Is there a complete gap above band 5 of a hexagonal lattice with plane group p6mm?

An atom in the infinite continuum has H = −∇² + V with

V = 2.5 [cos 2x + cos 2y + cos(2x − 2y)] + 1.5 [cos(3x − 2y) + cos(3x − y) + cos(2x − 3y) + cos(2x + y) + cos(x − 3y) + cos(x + 2y)].

The coordinates are the phases bᵢ·r of the cell's reciprocal basis, so ∇² = ∂x² + ∂x∂y + ∂y², with energies in units of ħ²b₁²/2m. Reciprocal vectors G = (h, j) have integer entries, and |G|² = h² + hj + j². Bound Δ = min E₆(k) − max E₅(k), over the whole Brillouin zone of the primitive cell.

Bounds are rounded outwards (lower ones down, upper ones up), and squared distances are rounded up. Percentages and bounds on Δ come from the printed numbers, unless marked “before rounding” or “by slope”.

Term by term V ≥ −(2.5×3 + 1.5×6) = −16.5, and subdividing the cell proves V ≥ v = −8.26. Treated as separate oscillators (uncertified), the wells give no gap above band 5, to the digits shown.

well at (in units of π) | per primitive cell | V | curvatures κ | quanta √(2κ) | lowest level
(2/3, 4/3) | 2 | −8.25 | 23.3, 23.3 | 6.83, 6.83 | −1.42
(0, 0.45) | 6 | −6.00 | 3.50, 31.8 | 2.65, 7.97 | −0.69

Symmetry and time reversal leave 1/12 of the zone, a triangle with corners Γ = (0, 0), M = (1/2, 0) and K = (1/3, 1/3), where |k|² ≤ 1/3. Plane waves up to a cutoff give upper bounds. On the rest H(k) ≥ d(G) = (|G| − |k|max)² − 8.26. If every d exceeds −0.5, subtracting Σ V|G⟩⟨G|V/(d + 0.5) over them (Schur) gives a lower matrix, whose levels below −0.5 are lower bounds at every k. Where a coarse search puts the edges, the two matrices give:

G² up to | waves | least d | E₅ at M | E₆ at Γ
3 | 13 | (√4 − 0.577)² − 8.26 ≈ −6.2 | ≤ 0.26, no lower bound | ≤ 0.84, no lower bound
4 | 19 | (√7 − 0.577)² − 8.26 ≈ −4.0 | ≤ −0.85, no lower bound | ≤ −0.03, no lower bound
13 | 55 | (√16 − 0.577)² − 8.26 ≈ 3.5 | [−1.93, −1.62] | [−1.06, −0.51]
27 | 97 | (√28 − 0.577)² − 8.26 ≈ 14.0 | [−1.768, −1.739] | [−0.659, −0.642]
49 | 187 | (√52 − 0.577)² − 8.26 ≈ 35.8 | [−1.75464, −1.75438] | [−0.65101, −0.65092]
81 | 301 | (√84 − 0.577)² − 8.26 ≈ 65.5 | [−1.75457, −1.75456] | [−0.65099, −0.65098]

With 301 waves, the symmetry points and corners show that Δ ≤ −0.65 + 1.76 = 1.11:

k | levels for V = 0 | lower bands, roughly | E₅ | E₆
Γ | 0, 1 (×6) | −2.4, −2.3, −2.1, −1.8 | [−1.79, −1.78] | [−0.66, −0.65]
M | 1/4 (×2), 3/4 (×2), 7/4 (×4) | −2.3, −2.3, −2.2, −1.8 | [−1.76, −1.75] | [−0.64, −0.63]
K | 1/3 (×3), 4/3 (×3) | −2.3, −2.3, −2.2, −1.8 | [−1.77, −1.76] | [−0.63, −0.62]

In between, use that H(k) − |k|² is affine in k. Cut the domain into six cells and freeze the five lowest states of each centre. Their top Ritz value is at least E₅ and convex in k, so the corners prove E₅ ≤ −1.72:

corners | top Ritz value there
Γ, (1/4, 0), (1/6, 1/6) | −1.73, −1.75, −1.74
(1/6, 1/6), (1/3, 1/12), (1/4, 1/4) | −1.75, −1.75, −1.75
(1/4, 0), (1/3, 1/12), (1/6, 1/6) | −1.76, −1.74, −1.76
(1/4, 0), M, (1/3, 1/12) | −1.74, −1.72, −1.75
(1/4, 1/4), (1/3, 1/12), K | −1.75, −1.73, −1.74
(1/3, 1/12), M, K | −1.74, −1.73, −1.72

For E₆, cut the domain afresh, and in each cell add to the lower matrix a large multiple of the projector on the centre's five lowest states. That has rank five, so the least eigenvalue μ is still at most E₆. For any point c, μ − |k − c|² is concave in k, so its least value at the corners bounds the whole cell. With rounded entries this gives E₆ ≥ −0.69:

corners | μ there | c | squared distance to c | least difference
Γ, (1/4, 0), (1/12, 1/12) | −0.67, −0.66, −0.66 | (0.1, 0) | 0.01, 0.03, 0.01 | −0.69
(1/12, 1/12), (1/4, 0), (1/6, 1/6) | −0.66, −0.66, −0.65 | (0.17, 0.04) | 0.01, 0.01, 0.02 | −0.67
(1/6, 1/6), (1/3, 1/12), K | −0.66, −0.65, −0.66 | (0.25, 0.25) | 0.03, 0.03, 0.03 | −0.69
(1/4, 0), (1/3, 1/12), (1/6, 1/6) | −0.66, −0.65, −0.65 | (0.25, 0.04) | 0.01, 0.02, 0.02 | −0.67
(1/4, 0), M, (1/3, 1/12) | −0.66, −0.66, −0.65 | (0.38, 0) | 0.02, 0.02, 0.01 | −0.68
(1/3, 1/12), M, K | −0.65, −0.66, −0.66 | (0.42, 0.17) | 0.03, 0.03, 0.03 | −0.69

Conversely, E₅ ≥ −1.7545700 at M and E₆ ≤ −0.6509827 at Γ, so Δ ≤ 1.1035873. The slack is the distance to that, as a share of its size. Now bisect the worst cell repeatedly, each half keeping its parent's bound if that is better. Here the corner values and distances aren't rounded. For comparison, the last column uses only that √(E + 8.26) has slope at most 1 in k, with at least as many cells.

cells | max E₅ ≤ | min E₆ ≥ | Δ ≥ | slack | time | Δ ≥, by slope
1 + 1 | −1.59 | −0.81 | 0.78 | 29% | 86 ms | −2.57
6 + 6 | −1.720 | −0.679 | 1.041 | 5.7% | 0.6 s | −0.65
24 + 24 | −1.7514 | −0.6528 | 1.0986 | 0.45% | 2.6 s | 0.23
100 + 100 | −1.7545653 | −0.6509832 | 1.1035821 | 0.00047% | 9.7 s | 0.68

So 1.1035821 ≤ Δ ≤ 1.1035873, and the gap is complete. Before rounding, the cutoff's uncertainty in the two levels behind the upper bound makes up 23% of this interval. Discarding the cells whose bounds rule them out puts the maximum within 0.019 of M and the minimum within 0.012 of Γ, up to symmetry, so the gap is indirect.

The same proof at other depths gives:

V scaled by | max E₅ | min E₆ | Δ
0.25 | [1.06, 1.07] | [1.13, 1.14] | [0.06, 0.08]
0.5 | [0.18, 0.19] | [0.83, 0.84] | [0.64, 0.66]
0.75 | [−0.79, −0.78] | [0.18, 0.19] | [0.96, 0.98]
1 | [−1.7545700, −1.7545653] | [−0.6509832, −0.6509827] | [1.1035821, 1.1035873]